Stability against breakup of ⁹Be K⁻ K⁻ μ⁻

Four point charges move in continuous three-dimensional space, with H = Σ pᵢ²/2mᵢ + Σᵢ<ⱼ qᵢqⱼ/rᵢⱼ and ħ = 1. Particles 1 to 4 are ⁹Be, K⁻, K⁻, μ⁻, with charges +4, −1, −1, −1 and masses 79.43, 4.672, 4.672, 1 in muon masses, so that energies are in muonic hartree. Only Coulomb forces act, and nothing decays. E is the bottom of the spectrum, at zero total momentum, with identical particles symmetric in space. Labels such as 12 name groups of particles. Is there a bound state, and by how much?

All bounds are rounded outwards (lower ones down, upper ones up). Percentages come from the printed numbers and, except the first trial function's, are rounded down.

By the HVZ theorem the continuum starts at the lowest breakup into two fragments. A trial energy proves binding only against lower bounds on those. A fragment with no attraction counts as 0, and a pair with attraction −g/r and ν = 1/mᵢ + 1/mⱼ has −g²/(2ν). Triples are bounded below by a verified local energy (Barta) or by their pairs. Upper bounds come from Gaussians or from their own breakups. Rounded outwards:
12 (⁹Be K⁻), 13: g = 4, ν = 1/79.43 + 1/4.672, energy [−35.300, −35.299]
14 (⁹Be μ⁻): g = 4, ν = 1/79.43 + 1, energy [−7.901, −7.900]
123 (⁹Be K⁻ K⁻): [−60.303, −60.185], at least 70% below its pair 12
124 (⁹Be K⁻ μ⁻), 134: [−39.945, −39.875], at least 12% below its pair 12

The breakups, up to symmetry, are:
fragments | their charges | energy
123 + 4 | +2, −1 | [−60.303, −60.185]
124 + 3 | +2, −1 | [−39.945, −39.875]
12 + 34 | +3, −2 | [−35.300, −35.299]
14 + 23 | +3, −2 | [−7.901, −7.900]
234 + 1 | −3, +4 | 0
The lowest is 123 + 4. If the lowest breakup has oppositely charged fragments, their 1/r tail binds them. Here every breakup is of that type. So the system is bound whatever a trial function gives.

A first trial function is exp(−Σ aᵢⱼrᵢⱼ²), with a₁₂ = a₁₃ = 73, a₁₄ = 1.2 and the rest zero. Its kinetic energy is (3/2)Σaν ≈ (3/2)(2 × 73 × 0.2266 + 1.2 × 1.013) ≈ 51.4. Each ⟨1/r⟩ is √(8/(πΩ)), where Ω is the pair's resistance in a network of conductances aᵢⱼ: Ω₁₂ = Ω₁₃ = 0.01370, Ω₁₄ = 0.8333, Ω₂₃ = 0.02740, Ω₂₄ = Ω₃₄ = 0.8470. The potential energy is −8 × 13.63 − 4 × 1.748 + 9.640 + 2 × 1.734 ≈ −102.9. The total, about −51.5, is 15% short of −60.303.

Sums of such Gaussians, symmetrized and with every aᵢⱼ locally optimized as a random search adds terms, under a growing cap on their widths, give in ball arithmetic the upper bounds U. Margins are relative, and rounded down.
Gaussians | U | margin below −60.303 | below −60.185 (no proof) | seconds
1 | −55.7 | −7.64% | −7.46% | 0.02
3 | −61.3 | 1.65% | 1.85% | 0.07
8 | −62.0 | 2.81% | 3.01% | 0.3
20 | −62.243 | 3.21% | 3.41% | 1.0
60 | −62.278 | 3.27% | 3.47% | 2.7
200 | −62.279 | 3.27% | 3.47% | 13

U first passes −60.303 with three Gaussians. The system is bound, by at least 1.97. A separate splitting of H into triples gives E ≥ −62.46, so the binding energy is at most 2.28.

In the last trial state (⟨1/r⟩ is rounded so as to raise the energy, and ⟨r⟩ is uncertified):
pairs | qᵢqⱼ | ⟨1/r⟩ | ⟨r⟩ | ⟨r⟩ of the pair alone
12, 13 | −4 | 16.233 | 0.0942 | 0.0850
14 | −4 | 2.1341 | 0.717 | 0.380
23 | +1 | 9.7277 | 0.139 | –
24, 34 | +1 | 2.0574 | 0.726 | –